Quenched free energy of a disordered hard-core gas on a ladder

No two neighbouring sites of an infinite two-leg ladder may both be occupied. A step adds a rung, with weight u for a particle on the first leg, v for one on the second, or w if it is empty. Steps are independently of type A with u = 2 or B with u = 4, equally likely, and v = 1 and w = 1 throughout. Bound γ = lim ⟨ln Z⟩/N = −βf per step.

Bounds are rounded outwards (lower ones down, upper ones up), and the gaps between them come from the printed numbers.

The state is the last rung, 00, 10 or 01. From the old state (row) to the new (column), the transfer matrices are A = [1 2 1; 1 0 1; 1 2 0] and B = [1 4 1; 1 0 1; 1 4 0].

By Jensen, averaging Z itself bounds γ from above: (1/2)A + (1/2)B = [1 3 1; 1 0 1; 1 3 0] has the characteristic polynomial λ³ − λ² − 7λ − 3 and top eigenvalue 3.3539, so γ ≤ 1.2102. Multiplying each type's matrix by some c > 0 only adds ⟨ln c⟩ to γ, but can improve this annealed bound (Morita). Annealing shifts the types' frequencies to 0.443 and 0.557, and c = (5, 4) counters that. It gives [9 26 9; 9 0 9; 9 26 0]/2, with eigenvalue 14.8984, and subtracting (1/2) ln 5 + (1/2) ln 4 leaves γ ≤ 1.2034. Such weights on runs of 2, 3 and 4 steps give 1.203281, 1.203256 and 1.2032478. From below, ln Z is convex in the entries' logarithms, so each entry may be replaced by its geometric mean: [1 2.8284 1; 1 0 1; 1 2.8284 0] has eigenvalue 3.2870, and γ ≥ 1.1899.

End the product of matrices with the column e = (4, 2, 3), which doesn't change γ. A step M after the k steps W multiplies Z by a weighted mean of the ratios of WMe's components to We's, whatever came earlier. So the mean logarithms of the least and greatest ratio bound γ.
k = 0: Ae = (11, 7, 8): 8/3 to 7/2; Be = (15, 7, 12): 7/2 to 4. So (1/2) ln(8/3) + (1/2) ln(7/2) ≤ γ ≤ (1/2) ln(7/2) + (1/2) ln 4, or 1.116 ≤ γ ≤ 1.320.
k = 1: AAe = (33, 19, 25): 19/7 to 25/8; ABe = (41, 27, 29): 29/8 to 27/7; BAe = (47, 19, 39): 19/7 to 13/4; BBe = (55, 27, 43): 43/12 to 27/7. So (1/2) ln(19/7) + (1/4) ln(29/8) + (1/4) ln(43/12) ≤ γ ≤ (1/4) ln(25/8) + (1/2) ln(27/7) + (1/4) ln(13/4), or 1.140 ≤ γ ≤ 1.255.
k = 2: AAAe = (96, 58, 71): 71/25 to 58/19; AABe = (124, 70, 95): 70/19 to 19/5; ABAe = (124, 86, 85): 85/29 to 86/27; ABBe = (152, 98, 109): 98/27 to 109/29; BAAe = (134, 58, 109): 109/39 to 58/19; BABe = (178, 70, 149): 70/19 to 149/39; BBAe = (162, 86, 123): 123/43 to 86/27; BBBe = (206, 98, 163): 98/27 to 163/43. So 1.173 ≤ γ ≤ 1.236.
k = 3: AAAAe = (283, 167, 212): 167/58 to 212/71; AAABe = (359, 219, 264): 264/71 to 219/58; AABAe = (381, 209, 296): 209/70 to 296/95; AABBe = (457, 261, 348): 348/95 to 261/70; ABAAe = (359, 243, 250): 243/86 to 50/17; ABABe = (467, 327, 318): 318/85 to 327/86; ABBAe = (457, 285, 334): 285/98 to 334/109; ABBBe = (565, 369, 402): 402/109 to 369/98; BAAAe = (399, 167, 328): 167/58 to 328/109; BAABe = (499, 219, 404): 404/109 to 219/58; BABAe = (553, 209, 468): 209/70 to 468/149; BABBe = (653, 261, 544): 544/149 to 261/70; BBAAe = (475, 243, 366): 243/86 to 122/41; BBABe = (607, 327, 458): 458/123 to 327/86; BBBAe = (629, 285, 506): 285/98 to 506/163; BBBBe = (761, 369, 598): 598/163 to 369/98. So 1.185 ≤ γ ≤ 1.220.

Gaps are relative to the plain annealed bound's excess over the last row's midpoint, 0.0070.
k | sequences | γ ≥ | γ ≤ | gap | time
3 | 16 | 1.185 | 1.220 | 500% | <0.01 s
4 | 32 | 1.194 | 1.213 | 271% | <0.01 s
5 | 64 | 1.1981 | 1.2081 | 143% | <0.01 s
6 | 128 | 1.2006 | 1.2060 | 77% | <0.01 s
7 | 256 | 1.2017 | 1.2047 | 43% | <0.01 s
8 | 512 | 1.2024 | 1.2041 | 24% | <0.01 s
10 | 2,048 | 1.20302 | 1.20349 | 6.7% | 0.01 s
12 | 8,192 | 1.20317 | 1.20332 | 2.1% | 0.04 s
14 | 32,768 | 1.203225 | 1.203265 | 0.57% | 0.1 s
16 | 131,072 | 1.203239 | 1.203251 | 0.17% | 0.6 s
18 | 524,288 | 1.2032429 | 1.2032464 | 0.050% | 3 s

The periodic chain AB = [4 8 3; 2 8 1; 3 4 3] grows at 1.2313 per step, above γ. Long pure stretches, with eigenvalues 2.9354 and 3.7136, give 1.1944, below γ.